Order of two Bloch levels at X in a square lattice with plane group p4mm

A particle in the infinite continuum has H = −∇² + V, with

V = −0.5 C₁ − 0.4 C₂
C₁ = cos x + cos y
C₂ = cos 2x cos 2y

Lengths are in units of a/2π and energies of (2πħ/a)²/2m, for a square of side a. Reciprocal vectors G = (h, j) have integer entries, and |G|² = h² + j².

At Bloch vector k = (1/2, 0), sector A is even under (x, y) → (−x, y) and (x, −y). Sector B is odd under (−x, y) and (−x, −y). Bound their lowest levels, E_A and E_B, and Δ = E_B − E_A.

Bounds are rounded outwards (lower ones down, upper ones up). Percentages and bounds on Δ come from the printed numbers.

Term by term, V ≥ v = −(0.5×2 + 0.4×1) = −1.4.

Sector A has symmetrized waves of kinetic energy 0.25, 1.25, 2.25, …, of which ten are needed.

function | kinetic energy t | mean square
f₁ = cos(x/2) | 0.25 | 1/2
f₂ = cos(x/2) cos y | 1.25 | 1/4
f₃ = cos(3x/2) | 2.25 | 1/2
f₄ = cos(3x/2) cos y | 3.25 | 1/4
f₅ = cos(x/2) cos 2y | 4.25 | 1/4
f₆ = cos(3x/2) cos 2y | 6.25 | 1/4
f₇ = cos(5x/2) cos y | 7.25 | 1/4
f₈ = cos(5x/2) cos 2y | 10.25 | 1/4
f₉ = cos(3x/2) cos 3y | 11.25 | 1/4
f₁₀ = cos(5x/2) cos 3y | 15.25 | 1/4

C₁f₁ = (1/2) f₁ + f₂ + (1/2) f₃
C₂f₁ = (1/2) f₆ + (1/2) f₈
Vf₁ = −0.25 f₁ − 0.5 f₂ − 0.25 f₃ − 0.2 f₆ − 0.2 f₈
C₁f₂ = (1/2) f₁ + (1/2) f₂ + (1/2) f₄ + (1/2) f₅
C₂f₂ = (1/4) f₄ + (1/4) f₇ + (1/4) f₉ + (1/4) f₁₀
Vf₂ = −0.25 f₁ − 0.25 f₂ − 0.35 f₄ − 0.25 f₅ − 0.1 f₇ − 0.1 f₉ − 0.1 f₁₀

So f₁ has energy θ = 0.25 − 0.25 = 0, and squared couplings (after normalization) w₂ = 0.5²/2 = 0.125, w₃ = 0.25² = 0.0625, w₆ = 0.2²/2 = 0.02 and w₈ = 0.2²/2 = 0.02. Orthogonal to f₁ and f₂, H ≥ t + v ≥ 2.25 − 1.4 = 0.85. So E = −0.181 is a lower bound if the Schur complement of H − E on f₁ and f₂ is nonnegative. Each other function lowers that by at most the product of its couplings over t + v − E, which leaves 1/2 × [[a, b], [b, c]], with
a = 0.181 − 0.0625/1.031 − 0.02/5.031 − 0.02/9.031 ≥ 0.1141
c = 0.5905 − 0.06125/2.031 − 0.03125/3.031 − 0.005/6.031 − 0.005/10.031 − 0.005/14.031 ≥ 0.5483
b = −0.25
As a > 0 and ac ≥ b², E_A ≥ −0.181. From above, f₁ + u f₂ has energy (−0.5 u + 0.5 u²)/(1 + 0.5 u²), and u = 0.45 gives E_A ≤ −0.112.

Sector B starts at t = 0.25, 1.25, 2.25, …, of which ten are needed.

function | t | mean square
g₁ = sin(x/2) | 0.25 | 1/2
g₂ = sin(x/2) cos y | 1.25 | 1/4
g₃ = sin(3x/2) | 2.25 | 1/2
g₄ = sin(3x/2) cos y | 3.25 | 1/4
g₅ = sin(x/2) cos 2y | 4.25 | 1/4
g₆ = sin(3x/2) cos 2y | 6.25 | 1/4
g₇ = sin(5x/2) cos y | 7.25 | 1/4
g₈ = sin(5x/2) cos 2y | 10.25 | 1/4
g₉ = sin(3x/2) cos 3y | 11.25 | 1/4
g₁₀ = sin(5x/2) cos 3y | 15.25 | 1/4

C₁g₁ = −(1/2) g₁ + g₂ + (1/2) g₃
C₂g₁ = −(1/2) g₆ + (1/2) g₈
Vg₁ = 0.25 g₁ − 0.5 g₂ − 0.25 g₃ + 0.2 g₆ − 0.2 g₈
C₁g₂ = (1/2) g₁ − (1/2) g₂ + (1/2) g₄ + (1/2) g₅
C₂g₂ = −(1/4) g₄ + (1/4) g₇ − (1/4) g₉ + (1/4) g₁₀
Vg₂ = −0.25 g₁ + 0.25 g₂ − 0.15 g₄ − 0.25 g₅ − 0.1 g₇ + 0.1 g₉ − 0.1 g₁₀

Here θ = 0.25 + 0.25 = 0.5, and w₂ = 0.5²/2 = 0.125, w₃ = 0.25² = 0.0625, w₆ = 0.2²/2 = 0.02 and w₈ = 0.2²/2 = 0.02. Keeping g₁ and g₂, with E = 0.278 below 2.25 − 1.4:
a = 0.222 − 0.0625/0.572 − 0.02/4.572 − 0.02/8.572 ≥ 0.106
c = 0.611 − 0.01125/1.572 − 0.03125/2.572 − 0.005/5.572 − 0.005/9.572 − 0.005/13.572 ≥ 0.5899
b = −0.25
As a > 0 and ac ≥ b², E_B ≥ 0.278. From above, g₁ + u g₂ has energy (0.5 − 0.5 u + 0.75 u²)/(1 + 0.5 u²), and u = 0.45 gives E_B ≤ 0.388.

So far 0.39 ≤ Δ ≤ 0.569, which already puts A lower. Now let P project on a sector's n functions of least kinetic energy, listed above or not. Ritz's upper bound ignores the rest. Schur's lower bound keeps the couplings to them, but lowers V to −1.4 among them. Aronszajn's lowers W = V + 1.4 ≥ 0 to WP(PWP)⁻¹PW, and also bounds the second level, which Temple's inequality needs.

sector | n | Ritz (upper) | Schur | Aronszajn | Temple | (upper − best lower)/splitting | time
A | 1 | 0.00 | −0.46 | −0.39 | −0.92 | 78% | 9 ms
A | 3 | −0.136 | −0.156 | −0.154 | −0.196 | 3.6% | 7 ms
A | 7 | −0.1478 | −0.1506 | −0.1505 | −0.1681 | 0.54% | 3 ms
A | 16 | −0.1502191 | −0.1502224 | −0.1502223 | −0.1502734 | 0.00064% | 4 ms
B | 1 | 0.50 | −0.32 | −0.25 | −60.53 | 150% | 3 ms
B | 3 | 0.358 | 0.344 | 0.344 | 0.313 | 2.8% | 3 ms
B | 7 | 0.3513 | 0.3488 | 0.3488 | 0.3344 | 0.50% | 3 ms
B | 16 | 0.3491416 | 0.3491398 | 0.3491398 | 0.3491134 | 0.00036% | 4 ms

Hence 0.4993589 ≤ Δ ≤ 0.4993639, and A is lower. Among all the levels at this k (uncertified), E_A is band 1 and E_B is band 2.

First-order perturbation theory gives Δ = 0.5. Second order gives 0 − 0.125/1 − 0.0625/2 − 0.02/6 − 0.02/10 ≈ −0.16158 for A, which is provably too low, by about 2.3% of |Δ|. For B it gives 0.5 − 0.125/1 − 0.0625/2 − 0.02/6 − 0.02/10 ≈ 0.33842, which is provably too low, by about 2.1% of |Δ|.

Against E_B ≈ 0.349140 (from a more precise calculation), at n = 7 the Ritz value, 0.351286, is 0.002146 too high and the Schur bound, 0.348842, is 0.000298 too low. The omitted part of the state has mean kinetic energy 9.9 and mean potential −0.3 (uncertified), where the bound assumes −1.4. Giving every omitted function the least of their kinetic energies, 7.25, makes the Schur bound 0.347552, which multiplies its error by 5.3.